Hydrogen in a hard sphere with a magnetic field

In atomic units and without spin, H = ½(p + A)² − 1/r, with A = 0.1(−y, x, 0), in the continuum ball r < 6, with ψ = 0 at its wall. Enclose E, the lowest level with L_z = −1 and odd parity in z. Levels are counted within that sector.

Bounds are rounded outwards (lower ones and floors down, upper ones up). Gaps come from the printed numbers.

Split off U = 0.005(x² + y²), which is at least 0 in the ball. The rest, including 0.1L_z, separates, and local energies bound its first levels:
level | orbital | at least
1 | 3d | 0.0803
2 | 5g | 0.5875
3 | 4d | 0.7020

Try f = r²(6 − r)Y(2, −1), where Y(ℓ, m) are normalized spherical harmonics with Condon–Shortley signs.
  (x² + y²)Y(2, −1) = r²[(4/7)Y(2, −1) − (2√6/21)Y(4, −1)], and ⟨r²⟩ = 1008/55.
With ⟨½p²⟩ = 1/2 and ⟨1/r⟩ = 1/4, E ≤ 0.5 − 0.25 − 0.1 + 72/1375 ≤ 0.2024, and the variance is 0.1315. Temple's bound E ≥ ⟨H⟩ − variance/(ρ − ⟨H⟩) needs a floor ρ under level 2 but above ⟨H⟩, and 0.5875 is one.

With ρ = 0.5875 as the floor for level 2, the single function f gives about 0.20236 − 0.1315/0.3851, so E ≥ −0.14. Four orthogonal functions, each normalized, do better:
function | row of H | row of H² | coefficient
r²(6 − r)Y(2, −1) | 0.202364, 0.260198, −0.022757, 0 | 0.172486, 0.602473, −0.027842, −0.019974 | 100
r²(6 − r)(r − 21/5)Y(2, −1) | 0.260198, 0.979486, −0.014117, −0.017450 | 0.602473, 2.399777, −0.044482, −0.078265 | −24
r⁴(6 − r)Y(4, −1) | −0.022757, −0.014117, 0.825442, 0.535492 | −0.027842, −0.044482, 1.394288, 3.266298 | 5
r⁴(6 − r)(r − 33/7)Y(4, −1) | 0, −0.017450, 0.535492, 2.188056 | −0.019974, −0.078265, 3.266298, 11.503103 | −1
That mixture has ⟨H⟩ ≈ 1336.136202/10602 ≈ 0.1260268, ⟨H²⟩ ≈ 212.030235/10602 ≈ 0.0199991 and variance 0.0041163, so 0.1171 ≤ E ≤ 0.1261.

Lehmann's lower bound is Temple's for the best mixture. Here it and Ritz's upper bound use polynomials in r, x, y and z that vanish at the wall, and Δ ≈ 0.513 is the distance to level 2.
degree | functions | Lehmann from 0.5875 | Ritz | gap/Δ | seconds, given the matrices
3 | 1 | −0.14 | 0.21 | 0.68 | 0.003
4 | 2 | 0.1172 | 0.1233 | 0.012 | 0.003
5 | 4 | 0.12009 | 0.12045 | 7.0e-4 | 0.003
6 | 6 | 0.120169 | 0.120237 | 1.3e-4 | 0.004
7 | 9 | 0.1202248 | 0.1202266 | 3.5e-6 | 0.004
9 | 16 | 0.1202262531 | 0.1202262557 | 5.1e-9 | 0.004

The best function has ⟨x² + y²⟩ ≈ 7.75 (f has 10.5), and its largest weights are 0.9987 on Y(2, −1), 0.0012 on Y(4, −1) and 5.1e-7 on Y(6, −1) (uncertified).

Scaling the applied field:
factor | steps in s | level 2's floor before | after | lower | upper
0.1 | 0 | 0.6775 | 0.6775 | 0.170751 | 0.170752
0.3 | 0 | 0.6575 | 0.6575 | 0.154024 | 0.154025
0.7 | 0 | 0.6175 | 0.6175 | 0.130167 | 0.130168
1 | 0 | 0.5875 | 0.5875 | 0.120226 | 0.120227
1.3 | 1 | 0.5575 | 0.6322 | 0.116477 | 0.116478